Closed-walk bounds for the Γ-matrix Kitaev model on a bond-depleted square lattice, K = (3, 1, 1, 2)

Spins 3/2, each with five anticommuting Hermitian matrices Γ that square to 1, sit on an infinite square lattice with 3/10 of its bonds removed. Its 2D cell has five sites (A1, A2, B1, B2, C), and A1(1,0) is A1 shifted by (1,0) cells. Each cell's seven bonds form four symmetry classes:
class 1, K₁ = 3: A1–A1(1,0), A2–A2(1,0) (making chains)
class 2, K₂ = 1: A1–B1, A2–B2(0,1) (making dimers)
class 3, K₃ = 1: A1–C, A2–C (making three-site paths)
class 4, K₄ = 2: B1–B2 (making dimers)
A site uses a different Γ for each of its bonds in H = Σ K ΓᵢΓⱼ. Bound the ground-state energy per site, e, without assuming a flux sector.

Bounds are rounded outwards (lower ones down, upper ones up). Gaps come from the printed bounds.

Kitaev's mapping turns H into free Majorana fermions with conserved bond signs uᵢⱼ = −uⱼᵢ = ±1. For the best signs, e = −⟨|ε|⟩/2, averaged over the eigenvalues ε of Mᵢⱼ = iKuᵢⱼ. Row sums show |ε| ≤ 8. The moments μₙ = ⟨εⁿ⟩ count closed walks, and odd loops cancel against their reverses. Let w₁, w₂, w₃, w₄, w₅ be the mean product of iu around these loops, from −1 (π flux) to 1:
w₁: A1–C–A2–A2(1,0)–C(1,0)–A1(1,0), one hexagon a cell
w₂: A1–C–A2–A2(1,0)–A2(2,0)–C(2,0)–A1(2,0)–A1(1,0), one octagon a cell
w₃: A1–B1–B2–A2(0,−1)–A2(1,−1)–B2(1,0)–B1(1,0)–A1(1,0), one octagon a cell
w₄: A1–C–A2–A2(1,0)–A2(2,0)–A2(3,0)–C(3,0)–A1(3,0)–A1(2,0)–A1(1,0), one decagon a cell
w₅: A1–B1–B2–A2(0,−1)–A2(1,−1)–A2(2,−1)–B2(2,0)–B1(2,0)–A1(2,0)–A1(1,0), one decagon a cell
With ΣK² = 20 at A1, 5 at B1 and 2 at C,
  μ₂ = 52/5
  μ₄ = 1344/5
  μ₆ = 43696/5 + (108/5)w₁
  μ₈ = 305392 + (8928/5)w₁ + (1296/5)w₂ + (576/5)w₃
  μ₁₀ = 55165212/5 + 109980w₁ + 27216w₂ + 10080w₃ + 2916w₄ + 1296w₅

Cauchy–Schwarz gives e ≥ −√μ₂/2 ≥ −1.6125. An even polynomial that touches t = |ε| from above at 2 and 6 uses more:
  10944 + 3760t² − 92t⁴ + t⁶ − 12288t = (t − 2)²(t − 6)²(76 + 16t + t²) ≥ 0.
Averaging gives 12288⟨|ε|⟩ ≤ 170288/5 + (108/5)w₁, which is at most 170396/5, at w₁ = 1. So e ≥ −42599/30720 > −1.3867.

For a trial sector, take u = 1 along each bond as listed, but −1 on A1–B1, A1(0,1)–A1(1,1) and A2(0,1)–A2(1,1), repeated by (1,0) and (0,2). Then w₁ = 1, w₂ = 1, w₃ = −1, w₄ = 1 and w₅ = 1, and this sector has μ₄ = 1344/5 and μ₆ = 43804/5. Hölder's inequality gives e ≤ −√(μ₂³/μ₄)/2 ≤ −1.0228, and polynomials under |ε| of degree 8, 12, 16, 20 and 60 give −1.2014, −1.2616, −1.2806, −1.2882 and −1.3123. An uncertified band sum is −1.3152.

Any even polynomial above |ε| on [0, 8] bounds e from below once every loop is given its worst flux. A linear program picks one of each degree, and Sturm's theorem checks it. The last two columns describe the uncertified optimum, and like the gap they use the loop relations.
degree | loop types | e ≥ | with loop relations | relative gap to −1.3123 | touches at t | w₁, w₂, w₃, w₄
2 | 0 | −1.6125 | −1.6125 | 23% | 3.2 | –
4 | 0 | −1.5002 | −1.5002 | 14% | 2.7, 8.0 | –
6 | 1 | −1.3846 | −1.3846 | 5.5% | 1.9, 5.8 | 1
8 | 3 | −1.3745 | −1.3740 | 4.7% | 1.8, 5.6, 8.0 | 1, 1, −1
10 | 5 | −1.3541 | −1.3532 | 3.1% | 1.5, 4.2, 6.1 | 1, 1, −1, 1
12 | 8 | −1.3508 | −1.3495 | 2.8% | 1.5, 3.9, 6.1, 8.0 | 1, 1, −1, 1
14 | 15 | −1.3413 | −1.3393 | 2.1% | 1.2, 3.0, 5.3, 6.3 | 1, 1, −1, 1
16 | 31 | −1.3394 | −1.3369 | 1.9% | 1.2, 2.8, 5.1, 6.2, 8.0 | 1, 1, −1, 1
18 | 67 | −1.3337 | −1.3296 | 1.3% | 0.9, 2.4, 4.4, 5.7, 6.4 | 1, 1, −1, 1
20 | 157 | −1.3326 | −1.3280 | 1.2% | 0.9, 2.3, 4.3, 5.6, 6.3, 8.0 | 1, 1, −1, 1
Two loops of type 1 merge into one of type 2, whose sign is their product. That relation requires 2w₁ − w₂ ≤ 1. Without the relations, the optimum at degree 8 has w₁ = 1 and w₂ = −1, which makes the left side 3.

The best lower bound is the table's entry for degree 20 with loop relations, from a separate polynomial that isn't printed. So −1.3280 ≤ e ≤ −1.3123. The 0.0157 between the bounds is too wide for this energy argument to fix the sign of w₁, w₂ or w₃. Only w₁, w₂ and w₃ were tested in this way.